Weighted cluster bounds for the Hubbard model of poly(3,4-thienylene amine)

An infinite chain of C4H3NS units is modelled by one π orbital on each of the sites A, B, C, D (carbon); E (sulfur); F (NH). Each cell's bonds, with the far end's cell offset in brackets, are of four types:
  α: A–B, C–D, with t = 2.6
  β: B–C, with t = 2.2
  γ: C–F, F–B(1), with t = 2.1
  δ: A–E, D–E, with t = 1.7
Coordination numbers are 2 for A, D, E and F, and 3 for B and C.

  H = −Σ_bonds t T_ij + Σ_sites [(U/2) q_i² + ε q_i],

with T_ij = Σ_σ (c†_iσ c_jσ + h.c.) and q_i = n_i − Z_i. Here U = 4; ε = 0, Z = 1 on A, B, C and D; ε = 0, Z = 2 on E; ε = −1, Z = 2 on F. Energies are in eV. There are n = 5/4 electrons per site, or 15/2 per cell (the neutral chain has 8 per cell, so it is doped), and e is the ground-state energy per site. How well do clusters of 2 to 7 sites, and stars, bound e from below?

Bounds are rounded outwards (lower ones down, upper ones up), and levels are rounded down unless marked “about”. Unless stated otherwise, gaps and percentages come from the printed numbers.

Single bonds. Sharing each site's terms equally among its bonds writes H − μ Σ q_i, with μ = 3, as a sum of two-site operators h.
  α, 2 per cell (1 = A, 2 = B): h = −2.6 T_12 + q_1² + (2/3) q_2² − 1.5 q_1 − q_2. With N = 0 to 4 electrons the lowest levels are 25/6, −0.5499, −4.4503, −3.0181 and −5/6.
  β, 1 per cell (1 = B, 2 = C): h = −2.2 T_12 + (2/3)(q_1² + q_2²) − (q_1 + q_2). The levels are 10/3, −8/15, 2/3 − (2/15)√1114 ≥ −3.7836, −38/15 and −2/3.
  γ, 2 per cell (1 = C, 2 = F): h = −2.1 T_12 + (2/3) q_1² + q_2² − q_1 − 2 q_2. The levels are 29/3, 3.6523, −1.1419, −1.1542 and −1/3.
  δ, 2 per cell (1 = A, 2 = E): h = −1.7 T_12 + (q_1² + q_2²) − 1.5(q_1 + q_2). The levels are 9.5, 6 − 0.1√389 ≥ 4.0276, −0.3620, 1 − 0.1√389 ≥ −0.9724 and −0.5.
A cell has ⟨Σ q_i⟩ = −0.5, so e ≥ [2 × (−4.4503) − 3.7836 + 2 × (−1.1542) + 2 × (−0.9724) − 3 × 0.5]/6 = −3.0729.

Stars. Give each site its own terms and half of each of its bonds. Its neighbours then enter through a single orbital 2, with hopping ½√(Σt²).
  A and D: Σt² = 2.6² + 1.7², so h = −√2.4125 T_12 + 2 q_1², with lowest level 1 − 0.1√1065 ≥ −2.2635 at N = 2.
  B and C: Σt² = 2.6² + 2.2² + 2.1², so h = −√4.0025 T_12 + 2 q_1², with lowest level 1 − 0.9√21 ≥ −3.1244 at N = 2.
  E: Σt² = 2 × 1.7², so h = −√1.445 T_12 + 2 q_1², with lowest level −1.0560 at N = 2.
  F: Σt² = 2 × 2.1², so h = −√2.205 T_12 + 2 q_1² − q_1, with lowest level −1.1687 at N = 2.
So e ≥ [2 × (−2.2635) + 2 × (−3.1244) − 1.0560 − 1.1687]/6 ≥ −2.1668.

Upper bounds come from trial states. Uncorrelated sites, filled at random so as to minimize just the on-site terms, have energy 1/6. A Hartree–Fock state (local spins up to 0.08, a net spin of 0.04 per site) gives e ≤ −1.6422. Matrix-product states of bond dimension 16, 40 and 100 give e ≤ −1.7114, −1.7218 and −1.7229. A gap is the distance from a lower bound to −1.7229, relative to the energy 1/6 + 1.7229 ≈ 1.8896 gained over the uncorrelated sites.

Anderson's clusters. Averaging a ground state over the lattice's symmetries keeps its energy and gives equivalent terms equal means. The equivalent sites are A ~ D and B ~ C. So if a cluster operator h has the same total coefficient, for each type of term, as one cell of H − μ Σ q_i, then 6e + 0.5μ = ⟨h⟩, which is at least the lowest level λ of h over all sectors of particle number and Sᶻ. Each bound has its own best μ, and a cluster's means refer to a mixture of the lowest states of h with the right density. Several clusters (I, II, …) may share h, and then their λ add. In equal sharing, each of them counts once for every symmetric copy that it has per cell. The table gives the lower bound on e when each total is shared equally, and when the shares are optimized. Sites are named by position, so B1 is site B of cell 1.
row | sites | shape | bonds | largest sector | equal weights | optimized | gap | seconds
(a) | A0 B0 C0; C0 D0 F0; A0 B0 E0 | path; path; path | 1α 1β; 1α 1γ; 1α 1δ | 9 | −2.4897 | −2.3327 | 32% | 0.1
(b) | A0 B0 E0; B0 C0 F0; A0 D0 E0 | path; path; path | 1α 1δ; 1β 1γ; 2δ | 9 | −2.7433 | −2.5035 | 41% | 0.1
(c) | B0 C0 D0 F0; A0 B0 D0 E0; C0 D0 F0 B1 | star; path; path | 1α 1β 1γ; 1α 2δ; 1α 2γ | 36 | −2.2434 | −2.0044 | 15% | 0.4
(d) | B0 C0 D0 E0 F0; A0 B0 C0 D0 E0; C0 D0 F0 A1 B1 | tree; 5-ring; path | 1α 1β 1γ 1δ; 2α 1β 2δ; 2α 2γ | 100 | −2.1264 | −1.9354 | 11% | 0.7
(e) | B0 C0 D0 E0 F0; A0 B0 C0 D0 E0; B0 C0 D0 F0 B1 | tree; 5-ring; tree | 1α 1β 1γ 1δ; 2α 1β 2δ; 1α 1β 2γ | 100 | −2.0904 | −1.9074 | 9.8% | 1
(f) | A0 B0 C0 D0 E0 F0; A0 B0 C0 D0 F0 B1 | 5-ring, one dangling site; tree | 2α 1β 1γ 2δ; 2α 1β 2γ | 400 | −2.0387 | −1.8293 | 5.6% | 2
(g) | A0 B0 C0 D0 E0 F0; B0 C0 D0 E0 F0 B1 | 5-ring, one dangling site; tree | 2α 1β 1γ 2δ; 1α 1β 2γ 1δ | 400 | −2.0298 | −1.8261 | 5.5% | 1
(h) | A0 B0 C0 D0 E0 F0 B1 | 5-ring, two dangling sites | 2α 1β 2γ 2δ | 1225 | −1.9564 | −1.8176 | 5.0% | 1
Optimized, (d) with 5 sites beats every equal-weight row.

Number the sites as listed, from 1. Row (a) has bonds α 12, β 23 in I, α 12, γ 13 in II and α 12, δ 13 in III. Its optimized weights, at μ = 0.58, round to
  h on I = −2.46 T_12 − 2.2 T_23 + 0.55 q_1² + 2.3 q_2² − 0.33 q_3² − 0.21 q_1 − 0.42 q_2 + 0.12 q_3.
  h on II = −1.48 T_12 − 4.2 T_13 + 0.74 q_2² + 1.83 q_1² + 2 q_3² − 1.58 q_3 + 0.7 q_2 − 1.53 q_1.
  h on III = −1.26 T_12 − 3.4 T_13 + 2.71 q_1² + 0.2 q_2² + 2 q_3² − 1.65 q_1 + 0.67 q_2 − 0.58 q_3.
With 0, 1, 2, … electrons the lowest levels are about 3.03, −1.99, −5.481, −5.483, −5.489, −2.40, 2.01 on I; 14.56, 4.33, −3.88, −4.602, −4.604, −1.96, 1.74 on II; 13.05, 3.95, −3.20, −3.617, −3.618, −1.61, 1.93 on III. The proved minima give e ≥ [−5.4894 − 4.6042 − 3.6180 − 0.58 × 0.5]/6 = −2.3336. A separate certificate, not shown, has less rounded coefficients, and its own minima over all particle numbers give −2.3327.

Row (h) has bonds α 12 34, β 23, γ 36 67, δ 15 45. In its certificate, at μ = −0.51, h is the sum over rows of the coefficient times the average of the operators.
operators | equal share | mean at equal shares (uncertified) | optimized coefficient, rounded
T_ij on α bonds, total −5.2:
  T_12 | 1/2 | 1.61 | −1.01
  T_34 | 1/2 | 1.51 | −4.19
T_ij on γ bonds, total −4.2:
  T_36 | 1/2 | 0.61 | −3.47
  T_67 | 1/2 | 1.12 | −0.73
T_ij on δ bonds, total −3.4:
  T_15 | 1/2 | 0.80 | −1.29
  T_45 | 1/2 | 0.81 | −2.11
q_i² on A and D, total 4:
  q_1² | 1/2 | 0.38 | 1
  q_4² | 1/2 | 0.39 | 3
q_i² on B and C, total 4:
  q_2² | 1/3 | 0.41 | 0.7
  q_3² | 1/3 | 0.42 | 3.3
  q_7² | 1/3 | 0.34 | 0
q_i on A and D, total 1.02:
  q_1 | 1/2 | 0.05 | 0.67
  q_4 | 1/2 | 0.07 | 0.35
q_i on B and C, total 1.02:
  q_2 | 1/3 | 0.09 | 1.05
  q_3 | 1/3 | 0.05 | 0.24
  q_7 | 1/3 | −0.16 | −0.27
The terms that leave no choice add −2.2 T_23 + 2 q_5² + 2 q_6² − 0.49 q_6 + 0.51 q_5.
The levels are about 21.92, 11.99, 3.33, −2.85, −7.47, −9.19, −10.45, −11.127, −11.162, −11.158, −11.10, −8.59, −5.52, 1.24, 10.04. The proved minimum gives e ≥ [−11.1624 + 0.51 × 0.5]/6 = −1.8179. A separate certificate with less rounded coefficients gives −1.8176. Equal weights let ⟨T_67⟩ exceed ⟨T_36⟩ by 0.51, and the optimum brings both to about 0.84.

Reweighting (h) gains 0.1388, or 59% of its gap at equal weights. By the unrounded bounds of separate runs, reweighting only T_ij gives 46% of that gain, only q_i gives 15% and only q_i² gives 3%. Reweighting all but T_ij gives 21%, all but q_i gives 71% and all but q_i² gives 64%.

The gap 0.0947 of (h) splits among the terms of H by the difference of their uncertified means:
term | coefficient per site | mean in the bound | in the best trial state | part of the gap
T_ij on α bonds | −13/15 | 1.4245 | 1.4492 | −0.0214
T_ij on β bonds | −11/30 | 0.8790 | 0.7619 | 0.0429
T_ij on γ bonds | −0.7 | 0.8387 | 0.7244 | 0.0800
T_ij on δ bonds | −17/30 | 0.8268 | 0.8515 | −0.0140
q_i² on A and D | 2/3 | 0.3730 | 0.3766 | 0.0024
q_i² on B and C | 2/3 | 0.4031 | 0.4008 | −0.0015
q_i² on E | 1/3 | 0.3402 | 0.3680 | 0.0093
q_i² on F | 1/3 | 0.3371 | 0.3298 | −0.0024
q_i on F | −1/6 | −0.3106 | −0.3068 | −0.0006

Result: −1.8176 ≤ e ≤ −1.7229 eV, a gap of 5.0%. The lower bound comes from the separate certificate for row (h). The best mean-field energy found, −1.6422, is too high by 0.0807 to 0.1754.